Two bosons in a one-dimensional trap with a point barrier

Two identical bosons A of mass 1 move on a continuous line, each in a harmonic trap with ħ = ω = 1, at whose centre sits a fixed point barrier B. Pairs repel by gδ(x − x′), with g(AA) = 3 and g(AB) = 5. E is the lowest level of odd parity.

Bounds are rounded outwards (lower ones down, upper ones up). Gaps come from the printed numbers.

In mass-scaled coordinates this is a plane oscillator, where a pair of reduced mass μ makes a δ line of strength γ = g√μ: 3√(1/2) = 2.1213 for AA and 5√1 = 5.0000 for AB. Each ordering fills a wedge of angle φ, with cos²φ = (1/2) × 1/1² = 1/2 (45.00°) for AAB and φ = 90° for ABA. Free levels are 2, 4, 4, 6, 6, 6, 8, 8, …, and hard cores on all three pairs give 1 + 180°/45.00° in AAB, so 2 ≤ E ≤ 5.

In the free state with (1, 0) quanta along and across AA, √π V = 2.1213 + 2 × 5.0000 × 1/2 ≈ 7.121, so first order estimates 2 + 7.121/√π = 6.018, beyond even the hard-core value.

Weinstein weakens each line by letting it act on only n Hermite modes. With G their free resolvent, each negative eigenvalue of 1/γ + G(ε) is a level lifted above ε. Take ε = 3.45 and the mode x exp(−x²/2), which leaves 1.95 for the motion across. On one line G = Γ(−0.725)/2Γ(−0.225) = 0.42625. Between lines whose directions differ by θ, √π G = Σⱼ C(2j, j) 4⁻ʲ cos²ʲ⁻¹θ (cos²θ − 2j sin²θ)/(2j + 2 − ε):
AA and AB, θ = 45.00°: √(1/2) × [−1/1.45 − (1/4)/0.55 − (9/32)/2.55 − (25/128)/4.55 − (245/2048)/6.55 + …], so the whole series gives G = −0.53085
AB and the other AB, θ = 180° − 90.00°: G = 0 at a right angle.
On AA and the normalized sum of the AB modes (whose coupling to AA gains √2), 1/γ + G = [[0.47140 + 0.42625, −0.75074], [−0.75074, 0.20000 + 0.42625 + 0]], with eigenvalues −0.00096 and 1.52. Of one free level under 3.45, none can stay, so E ≥ 3.45. At 3.5, [[0.965, −0.765], [−0.765, 0.693]] lifts zero of one, too few.

Rayleigh–Ritz with polynomials in each wedge's polar coordinates gives upper bounds. Gaps are relative to the shift from 2, about 1.79.
n | trial functions | lower | upper | gap | time
1 | 4 | 3.45 | 4.52 | 60% | 80 ms
2 | 12 | 3.774 | 3.820 | 2.6% | 90 ms
4 | 40 | 3.78527 | 3.78604 | 0.043% | 0.11 s
8 | 84 | 3.785950 | 3.786035 | 0.0047% | 0.16 s
16 | 180 | 3.786022 | 3.786035 | 0.00073% | 0.32 s
32 | 288 | 3.7860324 | 3.7860343 | 0.00011% | 0.70 s
So 3.7860324 ≤ E ≤ 3.7860343. Eight modes give 2.796 without AA (whose trial ⟨V⟩ is 0.512) and 2.599 without AB (whose trial ⟨V⟩ is 0.265).

The same methods enclose the other low levels of this symmetry.
level | free | bounds (lower at n = 8) | all cores hard
second | 4 | [4.791966, 4.791968] | 1 + 360°/90.00° ≈ 5.000 in ABA
third | 4 | [5.67004, 5.67045] | 3 + 180°/45.00° ≈ 7.000 in AAB
fourth | 6 | [6.760283, 6.760286] | 3 + 360°/90.00° ≈ 7.000 in ABA
fifth | 6 | [7.481538, 7.481570] | 5 + 180°/45.00° ≈ 9.000 in AAB
sixth | 6 | [7.5800, 7.5813] | 1 + 360°/45.00° ≈ 9.000 in AAB

Scaling all couplings:
g(AA), g(AB) | lower at n = 16 | upper
0.3, 0.5 | 2.3584629 | 2.3584635
1.5, 2.5 | 3.2410242 | 3.2410335
6, 10 | 4.2720679 | 4.2720744
30, 50 | 4.8360634 | 4.8360639